A sum of squares for two coupled anharmonic coordinates

(a) A particle in two dimensions has H = −∇² + V with V = y⁴/4 + 4x² + 4xy (ħ²/2m = 1). E₀ is its lowest energy. Enclose E₀ between a sum of squares and a Gaussian.
(b) As in (a), with V = y⁴/4 + 9x² + 4xy.

Bounds are rounded outwards (lower ones down, upper ones up). Gaps and percentages come from the rounded numbers as printed.

(a) For any real vector field W, H = ΣAᵢ†Aᵢ + U with Aᵢ = ∂ᵢ + Wᵢ and U = V + div W − |W|². So E₀ ≥ min U.

W = (x/2, y/2) has div W = 1 and |W|² = x²/4 + y²/4, so
  U = y⁴/4 + 15x²/4 + 4xy − y²/4 + 1
    = (1/4)(y² − 11/4)² + (15/4)(x + 8y/15)² + 7y²/120 − 57/64
and E₀ ≥ −57/64 > −0.90.

W = (9x/5 + 4y/5, 4x/5 + 3y/5) has div W = 12/5 and |W|² = 97x²/25 + 96xy/25 + y², so
  U = y⁴/4 + 3x²/25 + 4xy/25 − y² + 12/5
    = (1/4)(y² − 32/15)² + (3/25)(x + 2y/3)² + y²/75 + 284/225
and E₀ ≥ 284/225 > 1.26.

Upper bound. Let ψ² be Gaussian with covariance C = [[α, κ], [κ, β]] and mean 0, so that its kinetic energy is tr C⁻¹/4. Here ⟨V⟩ = 3β²/4 + 4α + 4κ. With α = 2/5, β = 1 and κ = −2/5, E₀ ≤ (25/24 + 5/12) + (3/4 + 8/5 − 8/5) = 53/24 < 2.21.

So 1.26 ≤ E₀ ≤ 2.21, a gap of 31% of the zero-point energy (3.06). Numerically (uncertified) E₀ ≈ 2.062. On the same scale the lower bounds −0.90 and 1.26 miss it by 97% and 26%, and the upper by 4.8%.

(b) W = (x/2, y/2) has div W = 1 and |W|² = x²/4 + y²/4, so
  U = y⁴/4 + 35x²/4 + 4xy − y²/4 + 1
    = (1/4)(y² − 3/2)² + (35/4)(x + 8y/35)² + 3y²/70 + 7/16
and E₀ ≥ 7/16 > 0.43.

W = (2x, y/2) has div W = 5/2 and |W|² = 4x² + y²/4, so
  U = y⁴/4 + 5x² + 4xy − y²/4 + 5/2
    = (1/4)(y² − 21/10)² + 5(x + 2y/5)² + 559/400
and E₀ ≥ 559/400 > 1.39.

W = (47x/16 + 9y/16, 9x/16 + 9y/16) has div W = 7/2 and |W|² = 1145x²/128 + 63xy/16 + 81y²/128, so
  U = y⁴/4 + 7x²/128 + xy/16 − 81y²/128 + 7/2
    = (1/4)(y² − 251/192)² + (7/128)(x + 4y/7)² + y²/336 + 453095/147456
and E₀ ≥ 453095/147456 > 3.07.

Upper bound. Here ⟨V⟩ = 3β²/4 + 9α + 4κ. With α = 1/6, β = 2/3 and κ = −1/12, E₀ ≤ (8/5 + 2/5) + (1/3 + 3/2 − 1/3) = 7/2 = 3.5.

So 3.07 ≤ E₀ ≤ 3.50, a gap of 12% of the zero-point energy (3.64). Numerically (uncertified) E₀ ≈ 3.439. On the same scale the lower bounds 0.43, 1.39 and 3.07 miss it by 83%, 56% and 10%, and the upper by 1.7%.